Closed-form bounds for a benzenoid C₃₁H₁₇ radical of eight rings in the Hubbard model

The molecule is C₃₁H₁₇, with the SMILES [CH]1C=CC=C2C=C3C(=CC4=CC5=CC6=CC=CC=C6C6=CC=C7C=CC3=C4C7=C56)C=C12. Its 31 carbons, numbered in that order, have one π orbital each, and the 38 bonds are 1–2–…–29, 30–31, 1–31, 5–31, 7–26, 8–30, 10–27, 12–29, 14–19, 20–29 and 23–28. The Hamiltonian is H = −t Σ hᵢⱼ + U Σ nᵢ↑nᵢ↓, where hᵢⱼ = Σσ (c†ᵢσ cⱼσ + h.c.) hops along a bond. Here t = 1 and U = 1, so energies are in units of t.

We bracket E₀, the lowest energy of this finite lattice model with 31 π electrons, from the bond graph and its spectrum. Working figures are rounded, while bounds come from interval arithmetic.

Bounds are rounded outwards (lower ones down, upper ones up), and working figures to the nearest. Gaps and percentages come from the printed bounds.

The graph is bipartite, with the 16 atoms 1, 3, 5, 7, 9, 11, 13, 15, 17, 19, 21, 23, 25, 27, 29 and 30 on one sublattice and 15 on the other, so by Lieb's theorem the ground state has spin 1/2. Its adjacency matrix A has one zero eigenvalue, and the others are ±x, where y = x² solves y¹⁵ − 38y¹⁴ + 644y¹³ − … − 3402 = 0. So x = 2.64093, 2.41685, 2.21324, 1.97341, 1.85973, 1.61523, 1.47537, 1.37244, 1.23926, 1.17108, 1 (twice), 0.86845, 0.65458 and 0.41695. Dropping the repulsion gives E₀ ≥ −2Σx ≥ −43.836.

At half filling the repulsion equals 0.5Σ(nᵢ − 1)². Shared equally among each atom's bonds, it leaves 38 dimers, whose lowest states are singlets at w/2 − √(w²/4 + 4), with w the mean of 1/degree over the two ends.

degrees | bonds | w | energy ≥
2 and 2 | 8 | 1/2 | −1.7656
2 and 3 | 18 | 5/12 | −1.8025
3 and 3 | 12 | 1/3 | −1.8403

These add up to −68.6534, worse than dropping the repulsion. Give each atom all of its repulsion and half of each hop. Its d neighbours act as one orbital with hopping √d/2, so that star's lowest energy is 0.25 − √(0.0625 + d). With 17 of degree 2 and 14 of degree 3, E₀ ≥ −17×1.1862 − 14×1.5000 = −41.1654.

Langer and Mattis's bound splits H − 7.75 by spin, into two copies of Tσ + 0.25Σsᵢ(nᵢσ − ½), where Tσ is one spin's hopping and sᵢ = 2nᵢ,−σ − 1 = ±1 is conserved. With s the diagonal matrix of those signs, each is at least −½tr√(A² + 0.0625 − 0.25(As + sA)). Changing sign on one sublattice reverses only the last term, so by concavity it can be dropped:
E₀ ≥ 7.75 − tr√(A² + 0.0625) ≈ 7.75 − 2(2.6527 + 2.4297 + 2.2273 + 1.9892 + 1.8765 + 1.6345 + 1.4964 + 1.3950 + 1.2642 + 1.1975 + 2×1.0308 + 0.9037 + 0.7007 + 0.4862) − 0.25 = −37.1304, and the certified bound is E₀ ≥ −37.131.

For upper bounds, let the two spins fill the negative levels of −A with opposite staggered potentials ±Δ. At Δ = 0.05, with ω = √(x² + Δ²), each eigenvalue ±x contributes −x²/ω to the hopping energy and Δ/ω to the total staggered moment.

x | eigenvalues | ω | x²/ω | Δ/ω
2.64093 | 2 | 2.6414 | 2.6405 | 0.0189
2.41685 | 2 | 2.4174 | 2.4163 | 0.0207
2.21324 | 2 | 2.2138 | 2.2127 | 0.0226
1.97341 | 2 | 1.9740 | 1.9728 | 0.0253
1.85973 | 2 | 1.8604 | 1.8591 | 0.0269
1.61523 | 2 | 1.6160 | 1.6145 | 0.0309
1.47537 | 2 | 1.4762 | 1.4745 | 0.0339
1.37244 | 2 | 1.3734 | 1.3715 | 0.0364
1.23926 | 2 | 1.2403 | 1.2382 | 0.0403
1.17108 | 2 | 1.1721 | 1.1701 | 0.0427
1.00000 | 4 | 1.0012 | 0.9988 | 0.0499
0.86845 | 2 | 0.8699 | 0.8670 | 0.0575
0.65458 | 2 | 0.6565 | 0.6527 | 0.0762
0.41695 | 2 | 0.4199 | 0.4140 | 0.1191
0.00000 | 1 | 0.0500 | 0.0000 | 1.0000

The hopping energy is −43.8030, and the moment per atom is m = 0.07427. Each atom's double occupancy is (1 − mᵢ²)/4, and uneven moments only lower the total, so this spin-density wave's repulsion is at most 7.75(1 − m²) ≈ 7.7073, and E₀ ≤ −36.095. A self-consistent unrestricted determinant reaches −36.133, with |n↑ − n↓| = 0.31 (11), 0.27 (9), 0.22 (13), 0.13 (30), 0.06 (15), 0.05 (17, 19), 0.04 (1, 10, 12), 0.03 (3, 5, 6, 7, 8), 0.02 (14, 16, 18, 20, 21, 22, 23, 24, 25, 26, 29, 31) and 0.01 (2, 4, 27, 28) on the atoms in brackets.

A product of singlets puts the six-electron ground state on the hexagons {1, 2, 3, 4, 5, 31}, {7, 8, 9, 10, 26, 27}, {14, 15, 16, 17, 18, 19} and {20, 21, 22, 23, 28, 29} (at most −6.6011 each) and the two-electron one on 12–13 and 24–25 (0.5 − √4.25 = −1.5616 each), and leaves one electron on each of atoms 6, 11 and 30. The other 12 bonds average to zero, so E₀ ≤ −29.527.

With the unrestricted determinant, −37.131 ≤ E₀ ≤ −36.133, a gap of 2.8% of that state's binding energy from separate atoms. The ground state is also a trial state at any other U′, with energy E₀ + (U′ − 1)D, where D = Σ⟨nᵢ↑nᵢ↓⟩. Langer and Mattis's bound is −43.836 at U′ = 0 and −29.619 at U′ = 2.5, so (−29.619 + 36.133)/1.5 ≤ D ≤ (−36.133 + 43.836)/1. The mean double occupancy D/31 therefore lies between 0.140 and 0.249.